A two-dimensional donor in a lens-shaped cavity and an electric field

Hard parabolas keep an electron to r + z < 4 and r − z < 8, with H = −½∇² − 1/r + 0.05z, in effective atomic units. Enclose E, the lowest level that is odd in y, in the continuum (y, z) plane.

Bounds are rounded outwards (lower ones down, upper ones up), as are the least and greatest ratios before they are added. Gaps come from the printed numbers.

The cavity runs from z = −4 to 2, so the free atom gives E ≥ −2/9 − 0.2.

With ξ = r + z, η = r − z and ψ = y f(ξ)g(η), r(H − ε)ψ/ψ = α(ξ) + β(η) − 1, where
  αf = −ξf″ − 1.5f′ + (0.0125ξ² − ½εξ)f,
  βg = −ηg″ − 1.5g′ + (−0.0125η² − ½εη)g.
For positive f and g that vanish at the wall, min α + min β ≥ 1 proves E ≥ ε, and max α + max β ≤ 1 proves E ≤ ε, since (H − ε)ψ/ψ then has one sign (Barta). Put ξ = 4t in f and η = 8t in g, with derivatives in t from now on. When a quotient's numerator and denominator are expanded in t^j(1 − t)^(n − j), it is a weighted mean of the ratios of their coefficients.

At ε = −0.1:
  αf = −0.25t f″ − 0.375f′ + (0.2t + 0.2t²)f, and a finite α needs f″(1) = −(3/2)f′(1),
  f = (1 − t)(18 − 15t + 6t² − t³) = 18 − 33t + 21t² − 7t³ + t⁴,
  α = (99/8 − 10.275t + 5.1t² − 1.8t³ + t⁴ − 0.2t⁵)/(18 − 15t + 6t² − t³),
  with ratios (99/8)/18 ≈ 0.6875, 51.6/75 ≈ 0.6880, 87.75/126 ≈ 0.6964, 75.6/107 ≈ 0.7065, 33.475/46 ≈ 0.7277, 6.2/8 ≈ 0.7750.
  βg = −0.125t g″ − 0.1875g′ + (0.4t − 0.8t²)g, and a finite β needs g″(1) = −(3/2)g′(1),
  g = (1 − t)(14 − 10t + 9t² − 6t³ + t⁴) = 14 − 24t + 19t² − 15t³ + 7t⁴ − t⁵,
  β = (4.5 − 1.775t − 2.8875t² + 8.1625t³ − 9.6t⁴ + 5.2t⁵ − 0.8t⁶)/(14 − 10t + 9t² − 6t³ + t⁴),
  with ratios 4.5/14 ≈ 0.3214, 25.225/74 ≈ 0.3409, 55.7375/169 ≈ 0.3298, 68.8625/210 ≈ 0.3279, 47.3125/147 ≈ 0.3219, 17.0625/54 ≈ 0.3160, 2.8/8 ≈ 0.3500.
Since 0.687 + 0.315 > 1, E ≥ −0.1.

At ε = −0.07:
  αf = −0.25t f″ − 0.375f′ + (0.14t + 0.2t²)f,
  f = (1 − t)(27 − 22t + 8t² − t³) = 27 − 49t + 30t² − 9t³ + t⁴,
  α = (18.375 − 15.345t + 6.82t² − 3.28t³ + 1.46t⁴ − 0.2t⁵)/(27 − 22t + 8t² − t³),
  with ratios 18.375/27 ≈ 0.6806, 76.53/113 ≈ 0.6773, 129.19/190 ≈ 0.6799, 108.86/161 ≈ 0.6761, 45.855/69 ≈ 0.6646, 7.83/12 ≈ 0.6525.
  βg = −0.125t g″ − 0.1875g′ + (0.28t − 0.8t²)g,
  g = (1 − t)(13 − 8t + 9t² − 8t³ + 2t⁴) = 13 − 21t + 17t² − 17t³ + 10t⁴ − 2t⁵,
  β = (3.9375 − 3.0475t + 2.985t² + 2.045t³ − 9.44t⁴ + 6.96t⁵ − 1.6t⁶)/(13 − 8t + 9t² − 8t³ + 2t⁴),
  with ratios 3.9375/13 ≈ 0.3029, 20.5775/70 ≈ 0.2940, 46.81/164 ≈ 0.2854, 62.26/208 ≈ 0.2993, 43.1925/147 ≈ 0.2938, 14.5425/54 ≈ 0.2693, 1.84/8 ≈ 0.2300.
Since 0.681 + 0.303 < 1, E ≤ −0.07.

Polynomials fitted to flatten α and β do better, and are checked exactly. Numerical solutions guide the fits and each ε. The ranges are taken at ε ≈ E, and gaps are relative to the free level's binding 2/9. Degree 2 gave no enclosure.
degree | range of α | range of β | lower | upper | relative gap | seconds
3 | 0.065 | 0.16 | −0.31 | −0.04 | 1.2 | 0.2
4 | 0.0015 | 0.039 | −0.102 | −0.075 | 0.12 | 0.1
6 | 7.0e-5 | 0.0010 | −0.08678 | −0.08611 | 0.0030 | 0.1
8 | 1.6e-7 | 2.2e-6 | −0.0864382 | −0.0864367 | 6.8e-6 | 0.2
11 | 1.0e-11 | 3.5e-9 | −0.0864374822 | −0.0864374801 | 9.5e-9 | 0.2
α and β approach the separation constants 0.6869 and 0.3131 (uncertified).

Varying the coefficient of z:
coefficient of z | lower | upper
−0.05 | −0.01031 | −0.01030
0 | −0.04481 | −0.04480
0.05 | −0.08644 | −0.08643
0.1 | −0.13566 | −0.13565
E is concave in that coefficient, so at 0.05 the chords give −0.99 ≤ ⟨z⟩ ≤ −0.83.